A Jastrow factor for the transverse-field Ising model on a graph of seven sites and seven bonds

Each site has a spin ½ with Pauli matrices X, Y, Z, and a string is a product of these. Enclose the lowest eigenvalue E₀ of
  (a) H = −4Z₁Z₂ − 3Z₂Z₃ − 4Z₂Z₄ − 4Z₄Z₅ − 4Z₄Z₆ − 2Z₅Z₇ − 2Z₆Z₇ − 5X₁ − 2X₂ − 5X₃ − 2X₄ − 2X₅ − 2X₆ − 4X₇
  (b) H = −3Z₁Z₂ − 3Z₂Z₃ − 2Z₂Z₄ − 3Z₄Z₅ − 3Z₄Z₆ − 2Z₅Z₇ − 2Z₆Z₇ − 4X₁ − X₂ − 4X₃ − 4X₄ − 4X₅ − 4X₆ − 4X₇

Bounds are rounded outwards (lower ones down, upper ones up). Percentages come from the rounded numbers as printed.

(a) Call a bond broken if its ZZ term is positive, and let ψ be the product of a factor x for each broken bond. No off-diagonal element of H is positive, so the least value of Hψ/ψ is a lower bound (Barta). Flipping a spin multiplies ψ by x for each of its bonds that breaks, and by 1/x for each that heals. Divide the size of each ZZ coupling into shares for its first and second site. Then Hψ/ψ is a sum over sites of a field term, the coefficient of X times those factors, and a bond term, the shares of the broken bonds minus those of the others. Each site can be minimized separately. Take
bond | x | shares of its two sites
1–2 | 3/5 | 11/4, 5/4
2–3 | 3/5 | 1/2, 5/2
2–4 | 2/3 | 9/4, 7/4
4–5 | 1/2 | 2, 2
4–6 | 1/2 | 2, 2
5–7 | 2/3 | 1/2, 3/2
6–7 | 2/3 | 1/2, 3/2
Each line names a site's bonds, and gives its field term plus its bond term for every pattern, in binary order with 1 for broken (00, 01, 10, 11 for two bonds):
  site 1 (1–2), x = (3/5), shares (11/4): −3 − 11/4, −25/3 + 11/4; least −23/4
  site 2 (1–2, 2–3, 2–4), x = (3/5, 3/5, 2/3), shares (5/4, 1/2, 9/4): −12/25 − 4, −27/25 + 1/2, −4/3 − 3, −3 + 3/2, −4/3 − 3/2, −3 + 3, −100/27 − 1/2, −25/3 + 4; least −112/25
  site 3 (2–3), x = (3/5), shares (5/2): −3 − 5/2, −25/3 + 5/2; least −35/6
  site 4 (2–4, 4–5, 4–6), x = (2/3, 1/2, 1/2), shares (7/4, 2, 2): −1/3 − 23/4, −4/3 − 7/4, −4/3 − 7/4, −16/3 + 9/4, −3/4 − 9/4, −3 + 7/4, −3 + 7/4, −12 + 23/4; least −25/4
  sites 5 (4–5, 5–7) and 6 (4–6, 6–7), x = (1/2, 2/3), shares (2, 1/2): −2/3 − 5/2, −3/2 − 3/2, −8/3 + 3/2, −6 + 5/2; least −7/2
  site 7 (5–7, 6–7), x = (2/3, 2/3), shares (3/2, 3/2): −16/9 − 3, −4, −4, −9 + 3; least −6
So E₀ ≥ −23/4 − 112/25 − 35/6 − 25/4 − 7/2 − 7/2 − 6 = −5297/150 ≥ −35.3134.

For an upper bound, take these blocks side by side (unnormalized, with Z = 1 on ↑):
  2|↑⟩ + |↓⟩ on site 1, with ⟨X₁⟩ = 4/5, ⟨Z₁⟩ = 3/5
  7|↑↑↑⟩ + |↑↑↓⟩ + |↑↓↑⟩ + |↓↑↑⟩ on sites 2, 4 and 5, with ⟨X₂⟩ = ⟨X₄⟩ = ⟨X₅⟩ = 7/26, ⟨Z₂⟩ = ⟨Z₄⟩ = ⟨Z₅⟩ = 25/26, ⟨Z₂Z₄⟩ = ⟨Z₄Z₅⟩ = 12/13
  2|↑⟩ + |↓⟩ on site 3, with ⟨X₃⟩ = 4/5, ⟨Z₃⟩ = 3/5
  7|↑↑⟩ + 3|↑↓⟩ + |↓↑⟩ + |↓↓⟩ on sites 6 and 7, with ⟨X₆⟩ = 1/3, ⟨Z₆⟩ = 14/15, ⟨X₇⟩ = 11/15, ⟨Z₇⟩ = ⟨Z₆Z₇⟩ = 2/3
A term's mean is the product of its parts' means in the blocks. This gives ⟨H⟩ = −4·(3/5)·(25/26) − 3·(25/26)·(3/5) − 4·(12/13) − 4·(12/13) − 4·(25/26)·(14/15) − 2·(25/26)·(2/3) − 2·(2/3) − 5·(4/5) − 2·(7/26) − 5·(4/5) − 2·(7/26) − 2·(7/26) − 2·(1/3) − 4·(11/15) ≤ −30.8435.

Hence −35.3134 ≤ E₀ ≤ −30.8435, a gap of 14% of the trial energy's depth below the spectrum's mean (at 0). Numerically (uncertified) E₀ ≈ −31.2306, so the lower bound has 91% of the slack.

(b) Take
bond | x | shares of its two sites
1–2 | 3/5 | 9/4, 3/4
2–3 | 3/5 | 1/2, 5/2
2–4 | 4/5 | 1/2, 3/2
4–5 | 3/4 | 5/4, 7/4
4–6 | 3/4 | 5/4, 7/4
5–7 | 3/4 | 3/4, 5/4
6–7 | 3/4 | 3/4, 5/4
The site terms are
  site 1 (1–2), x = (3/5), shares (9/4): −12/5 − 9/4, −20/3 + 9/4; least −93/20
  site 2 (1–2, 2–3, 2–4), x = (3/5, 3/5, 4/5), shares (3/4, 1/2, 1/2): −36/125 − 7/4, −9/20 − 3/4, −4/5 − 3/4, −5/4 + 1/4, −4/5 − 1/4, −5/4 + 3/4, −20/9 + 3/4, −125/36 + 7/4; least −1019/500
  site 3 (2–3), x = (3/5), shares (5/2): −12/5 − 5/2, −20/3 + 5/2; least −49/10
  site 4 (2–4, 4–5, 4–6), x = (4/5, 3/4, 3/4), shares (3/2, 5/4, 5/4): −9/5 − 4, −16/5 − 3/2, −16/5 − 3/2, −256/45 + 1, −45/16 − 1, −5 + 3/2, −5 + 3/2, −80/9 + 4; least −29/5
  sites 5 (4–5, 5–7) and 6 (4–6, 6–7), x = (3/4, 3/4), shares (7/4, 3/4): −9/4 − 5/2, −4 − 1, −4 + 1, −64/9 + 5/2; least −5
  site 7 (5–7, 6–7), x = (3/4, 3/4), shares (5/4, 5/4): −9/4 − 5/2, −4, −4, −64/9 + 5/2; least −19/4
So E₀ ≥ −93/20 − 1019/500 − 49/10 − 29/5 − 5 − 5 − 19/4 = −32.138.

For an upper bound, take these blocks side by side:
  |↑↓⟩ + 2|↓↓⟩ on sites 1 and 2, with ⟨X₁⟩ = 4/5, ⟨X₂⟩ = 0, ⟨Z₂⟩ = −1, ⟨Z₁Z₂⟩ = 3/5
  |↑⟩ + 2|↓⟩ on site 3, with ⟨X₃⟩ = 4/5, ⟨Z₃⟩ = −3/5
  |↑↑⟩ + |↑↓⟩ + 2|↓↑⟩ + 4|↓↓⟩ on sites 4 and 5, with ⟨X₄⟩ = ⟨Z₄Z₅⟩ = 6/11, ⟨Z₄⟩ = −9/11, ⟨X₅⟩ = 9/11, ⟨Z₅⟩ = −6/11
  2|↑↑⟩ + 2|↑↓⟩ + 3|↓↑⟩ + 5|↓↓⟩ on sites 6 and 7, with ⟨X₆⟩ = 16/21, ⟨Z₆⟩ = −13/21, ⟨X₇⟩ = 19/21, ⟨Z₇⟩ = −8/21, ⟨Z₆Z₇⟩ = 8/21
This gives ⟨H⟩ = −3·(3/5) − 3·(−1)·(−3/5) − 2·(−1)·(−9/11) − 3·(6/11) − 3·(−9/11)·(−13/21) − 2·(−6/11)·(−8/21) − 2·(8/21) − 4·(4/5) − 4·(4/5) − 4·(6/11) − 4·(9/11) − 4·(16/21) − 4·(19/21) = −309/11 ≤ −28.0909.

Hence −32.138 ≤ E₀ ≤ −28.0909, a gap of 14% of the trial energy's depth below the spectrum's mean (at 0). Numerically E₀ ≈ −29.0720, so the lower bound has 76% of the slack.